Closed-walk bounds for the Γ-matrix Kitaev model on the tetragonal lattice, K = (3, 1)

Eight-level systems, each with seven anticommuting Hermitian matrices Γ that square to 1, sit on the infinite tetragonal lattice (square layers in a simple stack). Its 3D cell has one site (A), and A(1,0,0) is A shifted by (1,0,0) cells. Each cell's three bonds form two symmetry classes:
class 1, K₁ = 3: A–A(1,0,0), A–A(0,1,0) (in a layer, making sheets)
class 2, K₂ = 1: A–A(0,0,1) (between layers, making chains)
A site uses a different Γ for each of its bonds in H = Σ K ΓᵢΓⱼ. Bound the ground-state energy per site, e, without assuming a flux sector.

Bounds are rounded outwards (lower ones down, upper ones up), and any percentage after “over” down. Gaps come from the printed bounds.

Kitaev's mapping turns H into free Majorana fermions with conserved bond signs uᵢⱼ = −uⱼᵢ = ±1. For the best signs, e = −⟨|ε|⟩/2, averaged over the eigenvalues ε of Mᵢⱼ = iKuᵢⱼ. Row sums show |ε| ≤ 14. The moments μₙ = ⟨εⁿ⟩ count closed walks, and odd loops cancel against their reverses. Let w₁, w₂ be the mean product of iu around these loops, from −1 (π flux) to 1:
w₁: A–A(1,0,0)–A(1,1,0)–A(0,1,0), one square a cell
w₂: A–A(1,0,0)–A(1,0,1)–A(0,0,1), two squares a cell
With ΣK² = 38 at A,
  μ₂ = 38
  μ₄ = 2562 + 648w₁ + 144w₂
  μ₆ = 205868 + 112752w₁ + 28512w₂ + 35208v
where −1 ≤ v ≤ 1 averages the 22 further loops a cell that 6 steps can trace.

Cauchy–Schwarz gives e ≥ −√μ₂/2 ≥ −3.0823. An even polynomial that touches t = |ε| from above at 5 and 8 uses more:
  334400 + 26601t² − 218t⁴ + t⁶ − 175760t = (t − 5)²(t − 8)²(209 + 26t + t²) ≥ 0.
Averaging gives 175760⟨|ε|⟩ ≤ 992590 − 28512w₁ − 2880w₂ + 35208v, which is at most 1059190, at w₁ = −1, w₂ = −1 and v = 1. So e ≥ −105919/35152 > −3.0132.

For a trial sector, take u = 1 along each bond as listed, but −1 on A–A(0,1,0) and A(0,0,1)–A(1,0,1), repeated by (1,0,0), (0,1,1) and (0,1,−1). Then w₁ = −1 and w₂ = −1, and this sector has μ₄ = 1770 and μ₆ = 92036. Hölder's inequality gives e ≤ −√(μ₂³/μ₄)/2 ≤ −2.7839, and polynomials under |ε| of degree 8 and 32 give −2.9258 and −2.9706. An uncertified band sum is −2.9713.

Any even polynomial above |ε| on [0, 14] bounds e from below once every loop is given its worst flux. A linear program picks one of each degree, and Sturm's theorem checks it. The last two columns describe the uncertified optimum, and like the gap they use the loop relations.
degree | loop types | e ≥ | with loop relations | relative gap to −2.9706 | touches at t | w₁, w₂
2 | 0 | −3.0823 | −3.0823 | 3.8% | 6.2 | –
4 | 2 | −3.0490 | −3.0490 | 2.6% | 6.0, 14.0 | −1, −1
6 | 8 | −3.0118 | −2.9883 | 0.60% | 4.5, 7.5 | −1, −1
8 | 39 | −3.0118 | −2.9855 | 0.50% | 4.3, 7.4, 14.0 | −1, −1
The 826 loop relations at degree 8 are among the linear inequalities that follow when two loops' signs fix that of a third.

The best lower bound is the table's entry for degree 8 with loop relations, from a separate polynomial that isn't printed. So −2.9855 ≤ e ≤ −2.9706. At degree 8 with the loop relations, w₁ ≥ −0.87 would force e ≥ −2.9704, so over 93% of those squares have π flux; and w₂ ≥ −0.51 would force e ≥ −2.9703, so over 75% of those squares have π flux.